Weighted Anderson clusters for a spin-1 Heisenberg strip with three sites, one triangle and one pentagon per cell

Each cell n ∈ ℤ has spins aₙ, bₙ and cₙ of length 1 (ħ = 1), and

H = Σₙ [0.75 (aₙ·bₙ + aₙ·cₙ + bₙ·cₙ) + bₙ·aₙ₊₁ − 2 cₙ·aₙ₊₂].

Bound the ground-state energy per cell, e, by sharing each coupling among its copies in a finite cluster, equally and then optimally.

Gaps come from the printed, rounded bounds.

If the translates of K add up to H, then e is at least K's lowest level. All bounds are verified and rounded outwards. On the consecutive sites c₁, a₂, b₂, c₂, a₃ (written c₁…a₃), equal shares give

K = (3/4) (a₂·b₂ + a₂·c₂ + b₂·c₂) + b₂·a₃ − 2 c₁·a₃.

The lowest sectors of K begin at −3.623 for total spin 0 (6 multiplets), −5.085 for 1 (15), −5.1911 for 2 (15) and −4.476 for 3 (10). So e ≥ −5.192.

On b₁…a₃, equal shares give

K = (3/4) (a₂·b₂ + a₂·c₂) + (3/8) (b₁·c₁ + b₂·c₂) + (1/2) (b₁·a₂ + b₂·a₃) − 2 c₁·a₃.

The lowest sectors of K begin at −5.5602 for total spin 0 (15 multiplets), −5.467 for 1 (36), −5.146 for 2 (40) and −4.538 for 3 (29). So e ≥ −5.561.

The lowest multiplet has ⟨b₁·c₁⟩ = −1.52 and ⟨b₂·c₂⟩ = 0.96; ⟨b₁·a₂⟩ = −1.12 and ⟨b₂·a₃⟩ = −1.49. To first order, moving part of a positive coupling to a copy with a higher mean raises the level, though the joint optimum need not follow this for every copy. Optimizing and rounding gives

K = 0.75 a₂·b₂ + 0.75 a₂·c₂ + 0.75 b₂·c₂ + 0.25 b₁·a₂ + 0.75 b₂·a₃ − 2 c₁·a₃.

The lowest sectors of K begin at −4.785 for total spin 0, −5.099 for 1, −5.094 for 2 and −4.854 for 3. So e ≥ −5.099. This cluster's −5.091 in the table below uses the shares before rounding.

Matrix-product states of bond dimension χ give e ≤ −4.304 (χ = 2), −4.449 (χ = 4), −4.620 (χ = 8), −4.690 (χ = 16), −4.720 (χ = 32) and −4.729 (χ = 48). For 7 of the 10 clusters tried, picked by their results, the table has the lower bound with equal shares, that level's total spin, and the bound with optimized shares. A gap is the distance to −4.729 as a fraction of |e| ≈ 4.729.

cluster | spins | states | equal shares | total spin | gap | optimized | gap | time
c₁…a₃ | 5 | 243 | −5.192 | 2 | 9.8% | −5.192 | 9.8% | 0.03 s
b₁…a₃ | 6 | 729 | −5.561 | 0 | 18% | −5.091 | 7.7% | 0.1 s
a₁…a₃ | 7 | 2187 | −5.078 | 1 | 7.4% | −5.042 | 6.6% | 0.2 s
b₁…b₃ | 7 | 2187 | −5.621 | 0 | 19% | −5.091 | 7.7% | 0.2 s
c₁…c₃ | 7 | 2187 | −5.218 | 0 | 10% | −5.114 | 8.1% | 0.2 s
c₁…a₄ | 8 | 6561 | −4.971 | 1 | 5.1% | −4.938 | 4.4% | 0.4 s
b₁…a₄ | 9 | 19683 | −5.091 | 1 | 7.7% | −4.901 | 3.6% | 2 s

So −4.901 ≤ e ≤ −4.729. The lower bound comes from the row b₁…a₄, by a separate certificate that is not printed. On a₁…a₃ optimizing gains 0.036. With the rest kept equal, reweighting aₙ·bₙ, aₙ·cₙ and bₙ·cₙ alone recovers 92% of the unrounded gain; bₙ·aₙ₊₁ alone, 16% (separate gains need not add up).

On b₁…a₄, the rounded shares below, listed from left to right, prove e ≥ −4.902. This cluster's −4.901 in the table above uses the shares before rounding. At the optimum, some state of the lowest level gives all copies of a term one mean. The means are uncertified.

term | copies' means at equal shares | new shares | common mean at the optimum | trial state
aₙ·bₙ | −1.03, −0.39 | 0.41, 0.34 | −0.563 | −0.580
aₙ·cₙ | −0.76, −1.31 | 0.42, 0.33 | −0.861 | −0.581
bₙ·cₙ | −1.37, −0.24, −0.26 | 0.03, 0.43, 0.29 | −0.672 | −0.730
bₙ·aₙ₊₁ | −1.34, −1.31, −1.52 | 0.16, 0.51, 0.33 | −1.395 | −1.416
cₙ·aₙ₊₂ | 0.96, 0.96 | −0.8, −1.2 | 0.967 | 0.947

With coupling J on cₙ·aₙ₊₂, the cluster b₁…a₃ has these rounded best shares. The upper bounds use χ ≤ 16.

J | equal-share bound | shares of bₙ·cₙ | bₙ·aₙ₊₁ | e ≥ | e ≤
−0.5 | −4.139 | 0, 0.75 | 0.5, 0.5 | −3.670 | −3.363
−1 | −4.596 | 0, 0.75 | 0.5, 0.5 | −4.147 | −3.764
−3 | −6.545 | 0, 0.75 | 0.25, 0.75 | −6.085 | −5.578
−4 | −7.537 | 0, 0.75 | 0.25, 0.75 | −7.077 | −6.618